Certified bond orders and spin densities of an acyclic C₁₂H₁₄ non-Kekulé diradical in the Hubbard model

The molecule is C₁₂H₁₄, with the SMILES [CH2]C([CH2])=CC(=C)C=CC=CC=C. Its 12 carbons, numbered in that order, have one π orbital each, and the 11 bonds are 1–2–3, 4–5–6, 7–8–9–10–11–12, 2–4 and 5–7. The Hamiltonian is H = −t Σ hᵢⱼ + U Σ nᵢ↑nᵢ↓, where hᵢⱼ = Σσ (c†ᵢσ cⱼσ + h.c.) hops along a bond. Here t = 1 and U = 3, so energies are in units of t.

Consider the lowest state of this finite lattice model with 12 π electrons and total spin S = Sᶻ = 1, or the equal mixture if there are several. We bound its expectation values of 12 local operators X, such as h₁₁,₁₂, Sᶻ₁, n₁↑n₁↓ and S₁₁·S₁₂. A bond's order is ⟨hᵢⱼ⟩/2.

Bounds are rounded outwards (lower ones down, upper ones up, after a tiny safety margin that can shift even round values). Ratios and percentages come from the printed numbers.

The Hückel levels are ±2.077, ±1.785, ±1.492, ±1.064, ±0.380 and 0 (twice), so 12 free electrons leave an open shell, with two in the two orbitals at 0. A Lanczos vector of spin 1 over 627,264 determinants shows that the lowest triplet has ⟨H⟩ ≤ −7.4409, against −6.4572 for the best determinant found, a correlation energy of 0.9837. So that triplet's ⟨X⟩ lies between the least and greatest values over all moments that obey its ceiling on ⟨H⟩, make ⟨A†B⟩ a positive semidefinite matrix, and have ⟨A†Z⟩ = 0 for Z = Σnᵢ − 12 and the total Sᶻ − 1 and S⁺. They are also invariant under particle–hole conjugation and the symmetry (1↔3). A and B run over 1, cᵢσ, nᵢ, nᵢ↑nᵢ↓, cᵢ↑cᵢ↓ and the spins Sᵢ and the families below, together with adjoints, spin-rotated images and i ↔ j.

level | added | moments | ⟨H⟩ ≥ | room under the ceiling | room/correlation energy | seconds for all X
1 | nᵢ↓cᵢ↑ on the 12 atoms | 636 | −8.2132 | 0.7723 | 79% | 11
2 | Sᶻᵢcⱼ↑ + S⁻ᵢcⱼ↓ on the 11 bonds | 1194 | −7.7436 | 0.3027 | 31% | 44
3 | c†ᵢσ cⱼσ′ and cᵢσ cⱼσ′ on the 11 bonds | 1955 | −7.6913 | 0.2504 | 25% | 140
4 | stationarity conditions, ⟨[H, A†B]⟩ = 0, true of any eigenstate, for A and B of the form cᵢ↑ or nᵢ↓cᵢ↑ | 2096 | −7.6653 | 0.2244 | 23% | 240

Each end of each interval on ⟨X⟩ has its own verified certificate.

X | free electrons | level 1 | level 2 | level 3 | level 4 | symmetry-averaged trial state
h₁₂ | 1.222 | [0.21, 1.42] | [0.50, 1.34] | [0.563, 1.317] | [0.709, 1.184] | 1.041
h₂₄ | 0.967 | [−0.25, 1.81] | [0.17, 1.59] | [0.245, 1.541] | [0.429, 1.340] | 0.883
h₄₅ | 1.111 | [−0.24, 1.83] | [0.19, 1.63] | [0.266, 1.578] | [0.412, 1.409] | 0.951
h₅₇ | 0.859 | [−0.25, 1.79] | [0.15, 1.52] | [0.219, 1.463] | [0.358, 1.258] | 0.761
h₁₁,₁₂ | 1.730 | [−0.13, 1.99] | [0.54, 1.88] | [0.630, 1.852] | [0.849, 1.602] | 1.440
h₁₁,₁₂ − h₅₇ | 0.871 | [−1.34, 1.85] | [−0.57, 1.43] | [−0.475, 1.351] | [−0.163, 1.115] | 0.679
Sᶻ₁ | 0.300 | [−0.30, 0.50] | [−0.14, 0.47] | [−0.081, 0.458] | [−0.034, 0.419] | 0.357
Sᶻ₂ | 0.000 | [−0.30, 0.39] | [−0.28, 0.24] | [−0.240, 0.201] | [−0.191, 0.088] | −0.126
n₁↑n₁↓ | 0.160 | [0.00, 0.22] | [0.017, 0.152] | [0.021, 0.144] | [0.045, 0.110] | 0.072
n₂↑n₂↓ | 0.250 | [0.02, 0.38] | [0.063, 0.261] | [0.070, 0.249] | [0.118, 0.204] | 0.153
S₅·S₇ | −0.069 | [−0.71, 0.71] | [−0.50, 0.13] | [−0.458, 0.106] | [−0.396, 0.088] | −0.130
S₁₁·S₁₂ | −0.281 | [−0.74, 0.74] | [−0.67, −0.07] | [−0.649, −0.115] | [−0.563, −0.193] | −0.484

Level 2 proves that the interaction lowers ⟨n₁↑n₁↓⟩. No level proves that bond 11–12 has a higher order than 5–7, that the interaction lowers ⟨S₁₁·S₁₂⟩ or that the spin density on atom 2 is negative, as in the trial state. Subtracting level 4's intervals of h₁₁,₁₂ and h₅₇ would give [−0.409, 1.244], 1.29 times as wide as bounding the difference itself. Stationarity narrows the intervals by 14% for S₅·S₇ up to 52% for n₂↑n₂↓.

A worse trial state raises the ceiling. At level 3 the interval for h₅₇ then grows like this:

ceiling raised by | room | interval | width/√room
0 | 0.2504 | [0.219, 1.463] | 2.5
0.3 | 0.5504 | [−0.100, 1.689] | 2.4
0.8 | 1.0504 | [−0.480, 1.881] | 2.3
4 | 4.2504 | [−1.769, 2.001] | 1.8

From the first row to the third, the width goes as the room to the power 0.45, near the ½ expected if the least energy at fixed ⟨X⟩ is quadratic in ⟨X⟩.